The magnetization curve of the spin-(1, ½, ½, ½) Heisenberg AB₃ chain

Each cell n ∈ ℤ has spins aₙ, bₙ, cₙ and dₙ of lengths 1, ½, ½ and ½ (ħ = 1), and

H = H₀ − h Sᶻ_total, with H₀ = Σₙ [aₙ·bₙ + aₙ·cₙ + aₙ·dₙ + bₙ·aₙ₊₁ + cₙ·aₙ₊₁ + dₙ·aₙ₊₁].

Bound M, the ground state's Sᶻ per cell, for h ≥ 0.

Bounds on energies, M and h are rounded outwards (lower ones down, upper ones up). Widths come from the printed bounds.

Let e(h) be the ground-state energy per cell. At h = 1.6, the translates of

K = a₁·b₁ + a₁·c₁ + a₁·d₁ + b₁·a₂ + c₁·a₂ + d₁·a₂ − 0.8 aᶻ₁ − 0.8 aᶻ₂ − 1.6 bᶻ₁ − 1.6 cᶻ₁ − 1.6 dᶻ₁

add up to H. The lowest sectors of K begin at −4.796 for total Sᶻ = −½ (18 states), −4.973 for ½ (18), −4.589 for 3/2 (12) and −3.289 for 5/2 (5). So e(1.6) ≥ −4.973.

Below, L ≤ e comes in the same way from clusters of up to ten spins, with optimized weights. These are separate certificates, which are not printed, and L(1.6) = −4.736 improves on the bound from K. A matrix-product state with ⟨H₀⟩ ≤ ε and magnetization m (both rounded safely) gives e ≤ U = ε − hm, rounded up. Reversing all spins shows that M ≥ 0 for h > 0. A ground state at h is a trial state at h′, so (h′ − h)M ≤ U(h) − L(h′), and the best h′ on each side gives the last column. A cluster certificate proves M = 2.5 for h > 5.001.

h | ε | m | U | L | proved M
0 | −3.8619 | 0.5 | −3.8619 | −3.994 | within ±0.55
0.4 | −3.8619 | 0.5 | −4.0619 | −4.135 | 0.16 to 0.57
0.8 | −3.8619 | 0.5 | −4.2619 | −4.317 | 0.33 to 0.60
1.2 | −3.8619 | 0.5 | −4.4619 | −4.514 | 0.40 to 0.69
1.6 | −3.8619 | 0.5 | −4.6619 | −4.736 | 0.43 to 0.87
2 | −3.4094 | 0.7547 | −4.9188 | −5.015 | 0.50 to 1.07
2.4 | −2.9702 | 0.9543 | −5.2605 | −5.35 | 0.65 to 1.27
2.8 | −2.4463 | 1.1557 | −5.6822 | −5.768 | 0.83 to 1.45
3.2 | −1.8292 | 1.3614 | −6.1856 | −6.269 | 1.04 to 1.63
3.6 | −1.129 | 1.5674 | −6.7716 | −6.835 | 1.25 to 1.83
4 | −0.3229 | 1.7795 | −7.4409 | −7.509 | 1.51 to 1.99
4.4 | 0.5582 | 1.9893 | −8.1947 | −8.233 | 1.71 to 2.20
4.8 | 1.6463 | 2.2254 | −9.0356 | −9.074 | 2.00 to 2.42
5.2 | 3 | 2.5 | −10 | −10 | 2.5

The trial states stay at m ≈ 1/2 (1/5 of saturation) from h = 0 to 1.6, but with U − L up to 0.1321 there, M is held only loosely. The trial state at h = 0 has, averaged over n, ⟨aᶻₙ⟩ = −0.644, ⟨bᶻₙ⟩ = 0.381, ⟨cᶻₙ⟩ = 0.381, ⟨dᶻₙ⟩ = 0.381, ⟨aₙ·bₙ⟩ = −0.644, ⟨aₙ·cₙ⟩ = −0.644, ⟨aₙ·dₙ⟩ = −0.644, ⟨bₙ·aₙ₊₁⟩ = −0.644, ⟨cₙ·aₙ₊₁⟩ = −0.644 and ⟨dₙ·aₙ₊₁⟩ = −0.644.

At h = 0.8, the rows 0 and 1.6 give (−3.994 + 4.2619)/0.8 ≤ M ≤ (−4.2619 + 4.736)/0.8. That interval depends on the cluster (a run of sites in the order a₁, b₁, c₁, d₁, a₂, …) as follows.

best of up to three clusters of each length, by the sum of both L | L(0) | L(1.6) | M(0.8) | width, as a part of saturation | time
a₁…a₂ | −4.50001 | −4.973 | 0 to 0.89 | 36% | 0.03 s
a₁…b₂ | −4.50001 | −4.892 | 0 to 0.79 | 32% | 0.06 s
b₁…d₂ | −4.00001 | −5.152 | 0.32 to 1.12 | 32% | 0.04 s
a₁…d₂ | −4.00001 | −4.818 | 0.32 to 0.70 | 15% | 0.2 s
b₁…b₃ | −3.995 | −4.815 | 0.33 to 0.70 | 15% | 0.4 s
first table (up to 10 spins) | −3.994 | −4.736 | 0.33 to 0.60 | 11% | 3 s

The rounded table can't prove an exactly flat plateau, but it limits how wide one can be. A state of magnetization M has ⟨H₀⟩ ≥ L + hM for every row of the first table. To be a ground state it must lie at or below every trial energy, which is possible only between the fields listed here for chosen values of M.

M | ⟨H₀⟩ ≥ | lowest h | highest h
1/2 | −3.914 | 0 | (−3.4094 + 3.914)/(0.7547 − 0.5) ≤ 1.99
3/2 | −1.435 | (−1.435 + 2.4463)/(1.5 − 1.1557) ≥ 2.93 | (−0.3229 + 1.435)/(1.7795 − 1.5) ≤ 3.98